How many s, p, d and f electrons does Gd³⁷⁺ have?

Gd³⁷⁺ (cobalt-like gadolinium) has 27 electrons and a fixed nucleus, with H = Σᵢ(−½∇ᵢ² − 64/rᵢ) + W (continuum, nonrelativistic, atomic units), where W sums 1/rᵢⱼ over 351 pairs. Let n count the electrons with orbital angular momentum l. Bound ⟨n⟩ in an exact ground state, of energy E.

Bounds are rounded outwards (lower ones down, upper ones up). The gap and percentages come from the printed numbers.

The Hartree–Fock determinant [Ar] 3d⁹ ²D gives E ≤ −9969. So for any number t, a lower bound L on H + tn gives, in the ground state, t⟨n⟩ ≥ L − E ≥ L + 9969. Smearing the 27 electrons to Gaussians of width s lowers their repulsion, and their difference from a screening charge (charges q shaped like exp(−r²/a²)) has a positive Coulomb energy. Dropping that square gives Onsager's inequality W ≥ Σᵢu(rᵢ) − D, with u(r) = maxₛ[Σq erf(r/√(a² + s²))/r − 1/(√(2π)s)] and D = ΣΣqq′/√(π(a² + a′²)). That leaves independent electrons, whose lowest levels we add up. At t = 0, (q, a) = (1.5, 0.022), (5.3, 0.062), (9.6, 0.15), (10.5, 0.24) gives D ≤ 1976.13 (the unrounded sum of self-energies near 40.8, 181, 245, 183 and cross terms near 136, 107, 73.7, 354, 253, 402). At a few radii, with one term for each Gaussian and the smeared electron's self-energy last, adding the terms as rounded:

r | best s | u(r) | screened charge 64 − ru
0.01 | 0.016 | 60 + 93 + 72 + 49 − 25 = 249 | 61.5
0.02 | 0.018 | 51 + 90 + 71 + 49 − 22 = 239 | 59.2
0.05 | 0.027 | 28.7 + 74.7 + 68.6 + 48.4 − 14.8 = 205.6 | 53.7
0.1 | 0.043 | 14.9 + 49.8 + 61.0 + 46.0 − 9.3 = 162.4 | 47.8
0.2 | 0.073 | 7.5 + 26.4 + 43.7 + 38.9 − 5.5 = 111.0 | 41.8
0.5 | 0.20 | 3.00 + 10.59 + 19.11 + 20.50 − 1.99 = 51.21 | 38.4

Lower bounds on the filled levels of −½∇² − 64/r + u are 1s² −1813.65, 2s² −343.22, 2p⁶ −331.32, 3s² −119.30, 3p⁶ −113.94, 3d⁹ −103.93, so E ≥ −8159.27 − 1976.13 ≥ −10136. That gap, 167 or 1.7% of the upper bound's size, gets divided by t, so t can't be small, while a large t distorts the atom.

The term tn shifts every level of one l by t, so t > 0 bounds the count from below and t < 0 from above. Each time the screening is refitted and the levels are refilled. An l that the determinant leaves empty is only lowered. The table has the best t of a round series, and, if that gives information, a smaller and a larger one.

l | t | L | count
s | 150 | −9458 | ≥ 3.4
s | 300 | −8877 | ≥ 3.6
s | 700 | −8077 | ≥ 2.7
s | −30 | −10316 | ≤ 11.6
s | −70 | −10605 | ≤ 9.1
s | −150 | −11746 | ≤ 11.9
p | 30 | −9796 | ≥ 5.7
p | 70 | −9406 | ≥ 8.0
p | 150 | −8926 | ≥ 6.9
p | −20 | −10376 | ≤ 20.4
p | −50 | −10741 | ≤ 15.5
p | −100 | −11697 | ≤ 17.3
d | 20 | −9956 | ≥ 0.6
d | 50 | −9695 | ≥ 5.4
d | 100 | −9666 | ≥ 3.0
d | −30 | −10426 | ≤ 15.3
d | −70 | −10864 | ≤ 12.8
d | −150 | −12224 | ≤ 15.1
f | −20 | −10136 | ≤ 8.4
f | −50 | −10136 | ≤ 3.4
f | −100 | −10637 | ≤ 6.7

With the s levels raised by 300, (q, a) = (1.6, 0.024), (4.4, 0.061), (14.8, 0.17), (6.1, 0.37) gives D ≤ 1767.62 and, per electron, the lower bounds 1s² −1530.75, 2p⁶ −343.26, 3p⁶ −118.99, 3d¹⁰ −109.73, 4p³ −58.79, so H + tn ≥ −7108.67 − 1767.62 ≥ −8877. Compared with t = 0, the filling has 1 more in 3d and 3 more in 4p, with 2 fewer in 2s and 2 fewer in 3s. Hence the s count is ≥ (−8877 + 9969)/300 ≥ 3.6.

With the p levels raised by 70, (q, a) = (1.6, 0.023), (5.2, 0.066), (12, 0.15), (8.2, 0.38) gives D ≤ 1803.59 and, per electron, the lower bounds 1s² −1824.44, 2s² −351.14, 2p⁶ −269.64, 3s² −124.31, 3d¹⁰ −109.70, 4s² −61.13, 4d³ −54.98, so H + tn ≥ −7601.82 − 1803.59 ≥ −9406. Compared with t = 0, the filling has 1 more in 3d, 2 more in 4s and 3 more in 4d, with 6 fewer in 3p. Hence the p count is ≥ (−9406 + 9969)/70 ≥ 8.0.

With the d levels raised by 50, (q, a) = (1.5, 0.022), (5.4, 0.06), (11.8, 0.16), (8.1, 0.32) gives D ≤ 1846.90 and, per electron, the lower bounds 1s² −1819.13, 2s² −349.59, 2p⁶ −337.73, 3s² −123.00, 3p⁶ −117.84, 4s² −60.71, 3d⁷ −58.51, so H + tn ≥ −7847.85 − 1846.90 ≥ −9695. Compared with t = 0, the filling has 2 more in 4s, with 2 fewer in 3d. Hence the d count is ≥ (−9695 + 9969)/50 ≥ 5.4.

Taking the best rows, and that each count lies between 0 and 27:

l | determinant | certified
s | 2 + 2 + 2 | 3.6 to 9.1
p | 6 + 6 | 8.0 to 15.5
d | 9 | 5.4 to 12.8
f | 0 | 0.0 to 3.4

The lower bounds account for 17.0 of the 27 electrons, or 63%. The table shows a positive mean count for s, p and d, and leaves that open for f.